A bulk donor with spin–orbit coupling along one axis, in a Zeeman field

In effective atomic units, H = ½p² + 0.6σ_yp_z − 0.05σ_z − 1/r, with Pauli matrices σ. Enclose E, the lowest level with L_z = m = 0 and odd parity under z → −z combined with σ_z, in the 3D continuum.

Bounds, including intermediate ones, are rounded outwards (lower ones down, upper ones up). Gaps and percentages come from the printed numbers.

Without the attraction, H₀ has the lowest band ½p² − √((0.6p_z)² + 0.05²). At its minimum the spin makes an angle with the field whose cosine is 5/36, and the energy is E₀ = −0.6²/2 − 0.05²/0.72 ≈ −0.18347.

Absorbing the coupling into a matrix gauge field costs at most 0.36/2, so the diamagnetic inequality gives E ≥ −0.5 − 0.18 − 0.05 = −0.73. Giving 0.31p² to the attraction puts its lowest level in this sector, n = 1, at −0.5/0.62. Then the band of H₀ − 0.31p² starts at −0.6²/0.76 − 0.38·0.05²/0.72 ≥ −0.4751. Together, E ≥ −1.2816. From above, the trial function e^(−λr) with nℓ, spin = 1s, ↓ has ⟨H⟩ = 0.5λ² − λ + 0.05, and λ = 1 gives E ≤ −0.45.

To prove E ≥ ε, show that H − ε has no negative eigenvalue. For a share t of the kinetic energy, write H − ε = [t(p² + λ²)/2 − 1/r] + W. The bracket is diagonal in the Sturmians, which are Coulomb functions with the common exponent λ and ⟨1/r⟩ = 1. Its entries are tλn − 1, with n = radial nodes + ℓ + 1, so only the first few are negative. If W ≥ 0, then W ≥ WP(PWP)⁻¹PW for any projector P (Aronszajn), and with P on a few Sturmians that leaves a finite matrix. For one function φ, with w = ⟨s, Wφ⟩ on each Sturmian s, the determinant changes sign, so that one negative eigenvalue is lifted, if ⟨φ, Wφ⟩ + Σw²/(tλn − 1) < 0. Sturmians left out of a table have w = 0.

Take t = 0.51, λ = 1.3 and ε = −0.81. Then the band of H₀ − 0.255p² starts at −0.6²/0.98 − 0.49·0.05²/0.72 ≥ −0.36905. That is at least ε + tλ²/2 = −0.37905, so W ≥ 0. For the single Sturmian φ with nℓ, spin = 1s, ↓,
  Wφ = [0.637/r − 0.035 + 0.6σ_yp_z − 0.05σ_z]φ.
The table has each operator's element between s and φ at λ = 1. By scaling, w is their sum with the weights −0.035/1.3 ≈ −0.026923, 0.6 and −0.05/1.3 ≈ −0.038462, plus 0.637 for s = φ.
s (nℓ, spin) | overlap | σ_yp_z | σ_z | w | tλn − 1 | w²/(tλn − 1)
1s, ↓ | 1 | 0 | −1 | 0.6485 | −0.337 | −1.248
2s, ↓ | −√2/2 | 0 | √2/2 | −0.008159 | 0.326 | 2.0e-4
2p, ↑ | 0 | √2/2 | 0 | 0.4243 | 0.326 | 0.5522
The last column and ⟨φ, Wφ⟩ = 0.6485 add up to −0.047 < 0. That lifts the bracket's only negative entry, so E ≥ −0.81.

A mixture φ = Σ c·s does better, at t = 0.45, λ = 1.2 and ε = −0.665. Then the band of H₀ − 0.225p² starts at −0.6²/1.1 − 0.55·0.05²/0.72 ≥ −0.32919. That covers ε + tλ²/2 = −0.341. With ⟨X⟩ for ⟨s, Xφ⟩ at λ = 1.2,
  w = ⟨s, Wφ⟩ = 0.66·n·c − 0.055⟨1⟩ + 0.6⟨σ_yp_z⟩ − 0.05⟨σ_z⟩.
s (nℓ, spin) | c | ⟨1⟩ | ⟨σ_yp_z⟩ | ⟨σ_z⟩ | w | tλn − 1 | w²/(tλn − 1)
1s, ↓ | 20 | 16.67 | −5.657 | −16.67 | 9.722 | −0.46 | −205.5
2s, ↓ | 0 | −10.764 | 0 | 10.764 | 0.05382 | 0.08 | 0.036
2p, ↑ | −8 | −13.3333 | 16.8598 | −13.3333 | 0.9559 | 0.08 | 11.42
3s, ↓ | −1 | −2.500000 | 3.265986 | 2.500000 | −0.007908 | 0.62 | 1.0e-4
3p, ↑ | 0 | 6.667 | 0 | 6.667 | −0.7000 | 0.62 | 0.79
3d, ↓ | −2 | −5.000 | 9.238 | 5.000 | 1.608 | 0.62 | 4.170
4s, ↓ | 0 | 1.4434 | 0 | −1.4434 | −0.007217 | 1.16 | 4.5e-5
4p, ↑ | 0 | 0 | −2.021 | 0 | −1.213 | 1.16 | 1.3
4d, ↓ | 0 | 2.041 | 0 | −2.041 | −0.01021 | 1.16 | 9.0e-5
4f, ↑ | 0 | 0 | −3.286 | 0 | −1.972 | 1.16 | 3.352
Here Σ cw = 183.6 and the last column sums to −184.4. Their total is negative, so E ≥ −0.665.

Now P takes all Sturmians with n ≤ N. The upper bound is Rayleigh–Ritz's in the same shells, with its own λ, and both are checked in interval arithmetic.
N | functions | λ | t | lower | upper | gap/binding | seconds, given λ
1 | 1 | 1.3 | 0.51 | −0.81 | −0.45 | 0.76 | 0.009
2 | 3 | 1.2 | 0.47 | −0.685 | −0.620 | 0.14 | 0.009
3 | 6 | 1.2 | 0.45 | −0.6590 | −0.6500 | 0.019 | 0.009
5 | 15 | 1.2 | 0.45 | −0.655445 | −0.655308 | 2.9e-4 | 0.009
7 | 28 | 1.2 | 0.45 | −0.65540072 | −0.6553990 | 3.6e-6 | 0.01
10 | 55 | 1.2 | 0.45 | −0.6554002285 | −0.6554002266 | 4.0e-9 | 0.01
With E₀ = −1321/7200, the binding energy obeys 0.4719280043 ≤ E₀ − E ≤ 0.4719280063, and relative gaps use its lower end. The earlier lower bounds fall short of the best upper one by 16% (diamagnetic inequality), 133% (shared kinetic energy), 33% (one-function projection) and 2.0% (mixture).

Perturbation theory from −1/2 adds 0.05 at first order, and −0.18 (ℓ = 1) at second order. Its total, −0.6300, is above the best upper bound by 5.4% of the binding energy.

Keeping only the lowest angular momenta, at N = 5 and the same λ, with t searched afresh:
max ℓ | its weight in ψ at N = 10 (uncertified) | lower | upper
0 | 0.6793 | −0.80 | −0.44
1 | 0.2740 | −0.683 | −0.623
2 | 0.0401 | −0.6585 | −0.6510
3 | 0.0058 | −0.65577 | −0.65483

The best Ritz function's moments (uncertified), with the first trial's in brackets, are ⟨1/r⟩ ≈ 0.967 (1.00), ⟨r⟩ ≈ 1.56 (1.50), ⟨σ_yp_z⟩ ≈ −0.647 (0) and ⟨σ_z⟩ ≈ −0.440 (−1.00).

Varying a factor on the coupling:
factor | E₀ | binding at least | at most
0.3 | −0.05 | 0.42008 | 0.42010
0.7 | −0.09529 | 0.45907 | 0.45908
1 | −0.1835 | 0.47192 | 0.47193
1.4 | −0.3546 | 0.48293 | 0.48294

The sector's lowest level of H + gσ_z is concave in g, and its slope is the mean ⟨σ_z⟩. So the chords between lower bounds at ±g and E ≤ −0.6554002266 enclose that mean.
g | lower at g | lower at −g | mean ≥ | ≤
0.01 | −0.6599101120 | −0.6511111593 | −0.451 | −0.428
0.002 | −0.6562847937 | −0.6545244960 | −0.4423 | −0.4378
0.0002 | −0.6554882886 | −0.6553122568 | −0.44031 | −0.43984